Two spinless fermions in a box with two barriers, in one dimension

Two spinless fermions (ħ = m = 1) move in the continuum between hard walls at x = ±5, in the potential v(x) = 4χ[−2, −1] + 0.5χ[1, 2], where χ is 1 on its interval and 0 elsewhere. They have the Rydberg-dressed repulsion w(r) = 0.5/[1 + (r/2)⁶]. E is the lowest level, and E′ the second level.

Bounds, including those on one-particle levels, are rounded outwards (lower ones down, upper ones up). Tabulated gaps come from the printed numbers.

The lowest one-particle levels are:
orbital | free wavenumber | energy to first order in v | certified at least
1 | (1/10)π | 0.04935 + 0.71017 | 0.24385
2 | (1/5)π | 0.19739 + 0.58009 | 0.43518
3 | (3/10)π | 0.44413 + 0.08263 | 0.51576
4 | (2/5)π | 0.78957 + 0.72553 | 1.20810
Dropping w gives E ≥ 0.24385 + 0.43518 = 0.67903.

A preliminary trial state gives E ≤ 0.69. Bazley's inequality w ≥ P[P(w + c)⁻¹P]⁻¹P − c holds for any projection P and shift c > 0. If P keeps the orbital products with energy under the cutoff 0.69 + c, all others stay at or above 0.69, and a finite matrix gives the bound. For the orbitals (1,2) alone, ⟨w⟩ ≈ 0.015 − 0.003 ≈ 0.012 would become 1/4.817 − 0.2 ≈ 0.008 at c = 0.2. The cutoff 0.89 keeps (1,2) and (1,3), where 1/(w + 0.2) ≈ [[4.817, −0.186], [−0.186, 3.397]]. From unrounded entries and orbital energies, H becomes [[0.687, 0.011], [0.011, 0.855]], which gives 0.686. The best trial state's main configurations in the first eight orbitals have these uncertified weights.
orbitals | energy | in that matrix's lowest state | in the best trial state
(1,2) | 0.24385 + 0.43518 = 0.67903 | 0.9955 | 0.9913
(1,3) | 0.24385 + 0.51576 = 0.75961 | 0.0045 | 0.0059
(2,3) | 0.43518 + 0.51576 = 0.95094 | left out | 0.0026
all others | – | under 0.0005 | 0.0002

Rayleigh–Ritz gives upper bounds, and gaps are relative to w's effect, 0.00894.
c | cutoff | states | lower | upper | gap | time
0.2 | 0.89 | 2 | 0.6863 | 0.6893 | 34% | 40 ms
1 | 1.69 | 5 | 0.68769 | 0.68830 | 6.8% | 40 ms
3 | 3.69 | 17 | 0.68790 | 0.68802 | 1.3% | 50 ms
10 | 10.69 | 67 | 0.687918 | 0.687970 | 0.58% | 50 ms
30 | 30.69 | 216 | 0.687917 | 0.687969 | 0.58% | 0.11 s
So 0.687918 ≤ E ≤ 0.687969. Even without w, the enclosures of the orbital energies would leave a gap of 5.5×10⁻⁵. The trial state has ⟨w⟩ ≈ 0.00733 and largest natural occupations 1.000, 1.000, under 0.001, under 0.001.

The same method encloses the other states.
state | bound without w | main orbitals and weight | lower | upper | minus E
second level | 0.75961 | (1,3), 98% | 0.889974 | 0.890031 | [0.202005, 0.202113]
third level | 0.95094 | (2,3), 99% | 0.979933 | 0.980003 | [0.291964, 0.292085]

Other repulsions give:
w | E | E′ − E
0.05/[1 + (r/2)⁶] | [0.68015, 0.68021] | [0.09411, 0.09423]
0.125/[1 + (r/2)⁶] | [0.68167, 0.68173] | [0.11394, 0.11406]
0.25/[1 + (r/2)⁶] | [0.68395, 0.68401] | [0.14533, 0.14545]
0.75/[1 + (r/2)⁶] | [0.69135, 0.69141] | [0.25128, 0.25141]